Lehmann's bounds on three ¹Σ⁺ levels of Be₂H⁷⁺ (line with spacings R and 3R/2, R = 0.8 bohr)

Two electrons move in the continuum around fixed nuclei: Be(1), H and Be(2) lie on a line in that order, with spacings R and 3R/2, where R = 0.8. In atomic units Ĥ = h₁ + h₂ + 1/r₁₂, with h = −∇²/2 − 4/r_Be(1) − 1/r_H − 4/r_Be(2). Energies omit the nuclear repulsion, 4/0.8 + 4/1.2 + 16/2 ≈ 16.333. The point group is C∞v, of whose rotations about the z axis only multiples of 45° are used to sort the states. In the sector ¹Σ⁺ (totally symmetric), the levels are E₀ ≤ E₁ ≤ …, with each multiplet counted once. Enclose the lowest few together.

Energy bounds are rounded outwards (lower ones and ρ down, upper ones up), and certified gaps are rounded up. Heights above E₀ and their percentages come from the printed bounds.

The states of h below −2.65 are counted by the eigenvalues above 1 of its Birman–Schwinger kernel. Expanding that in 1518 Sturmians, with a bound on the rest, shows that eigenvalue number 18 is at most 0.953, so there are only 17: 7×σ + 4×π + δ. Gaussian orbitals |i⟩ approximate those, and 5×σ + 3×π + δ more allow for correlation. Bounds on their residuals prove h ≥ Σ eᵢ|i⟩⟨i| − 2.65(1 − P), where P projects on all 30. These are the main ones used below, with their radius about the centre of charge, their mean inverse distance from each kind of centre (which shows where they sit) and their e:

orbital | √⟨r²⟩ | ⟨1/r_Be(1)⟩ | ⟨1/r_H⟩ | ⟨1/r_Be(2)⟩ | e
1σ | 1.02 | 3.90 | 1.33 | 0.55 | −11.317
2σ | 1.08 | 0.56 | 0.86 | 3.93 | −10.860
3σ | 0.851 | 1.22 | 1.88 | 1.02 | −6.430
4σ | 1.8 | 0.94 | 0.79 | 0.56 | −4.272
5σ | 1.9 | 0.57 | 0.60 | 0.97 | −3.987

Without repulsion a configuration has its bare energy, the sum of its e. A state with an electron outside P is only known to lie above −11.317 − 2.65 = −13.967, a ceiling on every bound from these orbitals. Bazley's projection restores part of the repulsion: by Cauchy–Schwarz, 1/r₁₂ is at least the operator that is (Q r₁₂ Q)⁻¹ on a set Q of configurations and 0 elsewhere, so that replacement lowers every level.

Alone in Q, a configuration is lifted by 1/⟨r₁₂⟩, which is less than its true ⟨1/r₁₂⟩, while the others stay at their bare energies. The lowest few are:

sector | configuration | bare | ⟨r₁₂⟩ | bare + 1/⟨r₁₂⟩ | ⟨1/r₁₂⟩
¹Σ⁺ | (1σ)² | −11.317 − 11.317 = −22.634 | 0.5888 | −20.94 | 2.42
¹Σ⁺ | 1σ 2σ | −11.317 − 10.860 = −22.177 | 1.908 | −21.65 | 0.626
¹Σ⁺ | (2σ)² | −10.860 − 10.860 = −21.720 | 0.5923 | −20.03 | 2.43
¹Σ⁺ | 1σ 3σ | −11.317 − 6.430 = −17.747 | 1.129 | −16.86 | 1.24
¹Σ⁺ | 2σ 3σ | −10.860 − 6.430 = −17.290 | 1.293 | −16.52 | 1.03
¹Σ⁺ | 1σ 4σ | −11.317 − 4.272 = −15.589 | 1.537 | −14.94 | 0.927
¹Σ⁺ | 1σ 5σ | −11.317 − 3.987 = −15.304 | 2.345 | −14.88 | 0.574

That projection supplies a ρ ≤ Eₙ. Take the lowest n Ritz functions ψ of K correlated Gaussians, with upper bounds λ and residuals r = (Ĥ − λ)ψ. If their matrix of (Ĥ − x)(Ĥ − ρ) has k negative eigenvalues, then at least k levels lie between x and ρ, so Eₙ₋ₖ > x. That is Lehmann's bound. Even with half its kinetic energy, h is certified to stay above −23. So with T the electrons' kinetic energy and any s > 0, Ĥ + c ≥ (T + s)/2 for c = 46 + s/2. Dividing the product by Ĥ + c gives a weighted bound, in which (ρ + c)μ takes the place of ‖r‖² when x is near λ, for a certified μ ≥ 2⟨r|(T + s)⁻¹|r⟩. For comparison, "one by one" estimates the gap from applying that to single functions from the top down, each taking as its ρ the better of the result for the level above and Bazley's bound on it.

¹Σ⁺ has 12·13/2 (σ⊗σ) + 7·8/2 (π⊗π) + 2·3/2 (δ⊗δ) = 109 configurations. With Q made from the lowest orbitals:

orbitals | size of Q | E₀ ≥ | E₁ ≥ | E₂ ≥ | E₃ ≥
1 | 1 | −22.177 | −21.720 | −20.936 | −17.747
2 | 3 | −21.681 | −20.813 | −19.926 | −17.747
3 | 6 | −21.674 | −20.769 | −19.891 | −16.807
5 | 7 | −21.674 | −20.767 | −19.890 | −16.803
8 | 13 | −21.671 | −20.743 | −19.879 | −16.797
12 | 25 | −21.669 | −20.713 | −19.837 | −16.740
17 | 39 | −21.669 | −20.704 | −19.826 | −16.731
23 | 63 | −21.665 | −20.670 | −19.795 | −16.709
30 | 109 | −21.663 | −20.513 | −19.629 | −16.646

Take n = 3, ρ = −16.646, s = 10 and c = 51. In brackets is each Ritz value's gap to its weighted lower bound, with both rounded outwards:

K | λ₀ | λ₁ | λ₂ | seconds
12 | −21.519 (1.883) | −20.131 (2.668) | −19.256 (3.308) | 0.6
24 | −21.617 (0.611) | −20.270 (0.640) | −19.387 (0.847) | 1.2
48 | −21.651 (0.083) | −20.297 (0.103) | −19.411 (0.157) | 3.0
96 | −21.6561 (0.0076) | −20.302 (0.012) | −19.415 (0.015) | 9.0
192 | −21.65650 (0.00064) | −20.30255 (0.00101) | −19.4162 (0.0012) | 30
384 | −21.656536 (0.000075) | −20.30258 (0.00015) | −19.41631 (0.00018) | 120

At K = 384, the certified gaps compare with the estimates from the matrix's diagonal alone:

level | ‖r‖²/(ρ − λ) | unweighted gap | μ(ρ + c)/(ρ − λ) | weighted gap | one by one
E₀ | 1.62/5.010536 ≈ 0.32 | 0.33 | 1.09×10⁻⁵·34.354/5.010536 ≈ 7.5×10⁻⁵ | 0.000075 | 0.00025
E₁ | 1.59/3.65658 ≈ 0.43 | 0.44 | 1.51×10⁻⁵·34.354/3.65658 ≈ 0.00014 | 0.00015 | 0.00054
E₂ | 1.47/2.77031 ≈ 0.53 | 0.53 | 1.36×10⁻⁵·34.354/2.77031 ≈ 0.00017 | 0.00018 | 0.00017

level | leading configurations (uncertified) | best enclosure | height above E₀
E₀ | 1σ 2σ 93% | [−21.656611, −21.656536] | —
E₁ | (1σ)² 93% | [−20.30273, −20.30258] | [1.353806, 1.354031] (±0.0083%)
E₂ | (2σ)² 96% | [−19.41649, −19.41631] | [2.240046, 2.240301] (±0.0057%)